Boundary terms in a cluster bound for the spinless t–V model on the Shastry–Sutherland lattice at n = 1/4

Spinless fermions move on an infinite two-dimensional lattice with sites A, B, C and D in each cell. Each cell's bonds, with the far end's cell offset in brackets, are of two types:
  α (sides): A–B, A–C, B–D, C–D, B–A(1,0), D–C(1,0), C–A(0,1), D–B(0,1)
  β (dimers): A–D, B–C(1,−1)
Each site has five bonds.

  H = Σ_bonds [−t T_ij + V n_i n_j],

with T_ij = c†_i c_j + h.c. and n_i = c†_i c_i. Here t = 1 and V = −1. There are n = 1/4 fermions per site, or 1 per cell, and e is the ground-state energy per site.

Take the cluster A00 B00 C00 D00 B01 C10, with sites numbered 1 to 6 in that order. Sites are named by position, so B10 is site B of cell (1,0). Which equalities between the means of equivalent operators raise its lower bound on e most, starting from equal weights?

Bounds are rounded outwards (lower ones down, upper ones up). Gaps and percentages come from the printed numbers.

Averaging a ground state over the lattice's symmetries keeps its energy and gives equivalent terms equal means. All sites are equivalent. So if a cluster operator h has the same total coefficient, for each type of term, as one cell of H − μ Σ n_i, then 4e − μ = ⟨h⟩, which is at least the lowest level λ of h over all sectors of particle number. Each bound has its own best μ, and a cluster's means refer to a mixture of the lowest states of h with the right density. The cluster has the bonds α 12 13 24 34 45 46, β 14 56. Equal weights give
  h = −(4/3)(T_12 + T_13 + T_24 + T_34 + T_45 + T_46) − (T_14 + T_56) − (4/3)(n_1 n_2 + n_1 n_3 + n_2 n_4 + n_3 n_4 + n_4 n_5 + n_4 n_6) − (n_1 n_4 + n_5 n_6) − μ[(2/3)(n_1 + n_2 + n_3 + n_4 + n_5 + n_6)],
and e ≥ −1.1637 at μ ≈ −2.88. The largest sector has 20 states. Some of the means that should agree are (uncertified)
  T_12 0.440, T_24 0.413, T_45 0.448;
  n_1 n_2 0.002, n_2 n_4 0.037, n_4 n_5 0.050;
  n_1 n_4 0.072, n_5 n_6 0.000;
  n_1 0.278, n_2 0.178, n_4 0.426, n_5 0.220.

Upper bounds come from trial states. Uncorrelated sites, filled at random, have energy −0.15625. A Hartree–Fock state with about equal densities on all sites gives e ≤ −0.8915. Separate strips holding 9/10 of the bonds, in matrix-product states of bond dimension 20, give e ≤ −0.8318. A gap is the distance from a lower bound to −0.8915, relative to the energy −0.15625 + 0.8915 ≈ 0.7353 gained over the uncorrelated sites.

If operators F and G are equivalent in the lattice, a multiple of F − G may be added to h, and the best one forces ⟨F⟩ = ⟨G⟩. Below, operators are averaged over the permutations generated by (5 6) and (2 3). For the five types of operator whose means disagree most, among simple ones on up to three orbitals, imposing just the most violated relation gives
  n_4 − n_2, with mean 0.248: e ≥ −1.1093;
  n_4 T_56 − n_2 T_14, with mean 0.115: e ≥ −1.1286;
  n_4 T_12 − n_5 T_46, with mean 0.103: e ≥ −1.1192;
  n_1 n_4 − n_5 n_6, with mean 0.072: e ≥ −1.1440;
  n_4 T_23 − n_1 T_23, with mean 0.070: e ≥ −1.1451.
Each step below makes such trials and keeps the best, reoptimizing all coefficients. An arrow is a translation, and ~ another symmetry.
step | F | G | their sites | ⟨F⟩, ⟨G⟩ before | both after | lower bound | its rise as a share of the starting gap
1 | n_4 | n_2 | D00 ~ B00 | 0.426, 0.178 | 0.286 | −1.1093 | 20%
2 | n_4 T_12 | n_5 T_46 | D00 A00 B00 ~ B01 D00 C10 | 0.066, 0.000 | 0.022 | −1.0815 | 10%
3 | n_1 | n_5 | A00 ~ B01 | 0.297, 0.174 | 0.238 | −1.0774 | 1.5%
4 | T_12 | T_45 | A00 B00 ~ D00 B01 | 0.459, 0.321 | 0.375 | −1.0709 | 2.4%
5 | n_2 | n_1 | B00 ~ A00 | 0.281, 0.219 | 0.250 | −1.0654 | 2.0%
6 | n_4 T_23 | n_1 T_23 | D00 B00 C00 ~ A00 B00 C00 | 0.020, −0.007 | −0.005 | −1.0587 | 2.5%
7 | T_56 | T_14 | B01 C10 ~ A00 D00 | 0.441, 0.359 | 0.391 | −1.0536 | 1.9%
8 | n_5 n_6 | n_1 n_4 | B01 C10 ~ A00 D00 | 0.045, 0.031 | 0.032 | −1.0515 | 0.8%
9 | n_5 T_46 | n_1 T_24 | B01 D00 C10 ~ A00 B00 D00 | 0.025, 0.006 | 0.019 | −1.0490 | 0.9%
10 | n_1 n_2 | n_4 n_5 | A00 B00 ~ D00 B01 | 0.048, 0.039 | 0.042 | −1.0477 | 0.5%
11 | T_12 | T_24 | A00 B00 ~ B00 D00 | 0.375, 0.369 | 0.375 | −1.0469 | 0.3%
12 | n_2 T_14 | n_4 T_56 | B00 A00 D00 ~ D00 B01 C10 | 0.030, 0.026 | 0.029 | −1.0467 | 0.1%

At step 2 the largest mismatch, 0.144 between T_12 and T_45, would have gained 0.0098, against 0.0278 for the one kept. Steps 2, 6, 9 and 12 bring in operators that h did not contain. Rounded to three decimals, the final certificate, at μ = −2.478, adds to h
  5.744(n_4 − n_2) − 1.235(n_4 T_12 − n_5 T_46) + 2.511(n_1 − n_5) + 1.557(T_12 − T_45) + 3.351(n_2 − n_1) + 0.44(n_4 T_23 − n_1 T_23) + 1.324(T_56 − T_14) + 1.62(n_5 n_6 − n_1 n_4) − 0.276(n_5 T_46 − n_1 T_24) + 2.258(n_1 n_2 − n_4 n_5) + 1.071(T_12 − T_24) + 0.257(n_2 T_14 − n_4 T_56).
With 0, 1, 2, … fermions the lowest levels are about 0.00, −1.709, −1.709, −1.709, −1.709, −1.709, −0.09. The proved minimum gives e ≥ [−1.7094 − 2.478]/4 ≥ −1.0469. A separate certificate, not shown, has less rounded coefficients, and its own minimum over all particle numbers gives −1.0467.

Optimizing the weights of H's terms imposes 9 relations and gives −1.0500. Whole families add to that:
family | more relations | lower bound | share of that gap closed
+ n_k T_ij | 5 | −1.0467 | 2.1%
+ n_k n_i n_j | 2 | −1.0493 | 0.4%
+ the families on up to three orbitals together | 7 | −1.0465 | 2.2%
The single families' largest mismatches at the optimized weights are n_2 T_34 0.047 against n_2 T_13 0.025; n_1 n_2 n_3 0.030 against n_2 n_3 n_4 0.024.
The last row took 0.1 s from a warm start, and the twelve chosen relations reach 99.8% of its gain over their starting point.

The gap 0.1550 of the best bound splits among the terms of H by the difference of their uncertified means:
term | coefficient per site | mean in the bound | in the best trial state | part of the gap
T_ij on α bonds | −2 | 0.3747 | 0.3097 | 0.130
n_i n_j on α bonds | −2 | 0.0421 | 0.0385 | 0.007
T_ij on β bonds | −0.5 | 0.3898 | 0.3600 | 0.015
n_i n_j on β bonds | −0.5 | 0.0361 | 0.0301 | 0.003

Result: −1.0465 ≤ e ≤ −0.8915, a gap of 21%. The lower bound comes from adding the families on up to three orbitals together, by a separate certificate that is not shown.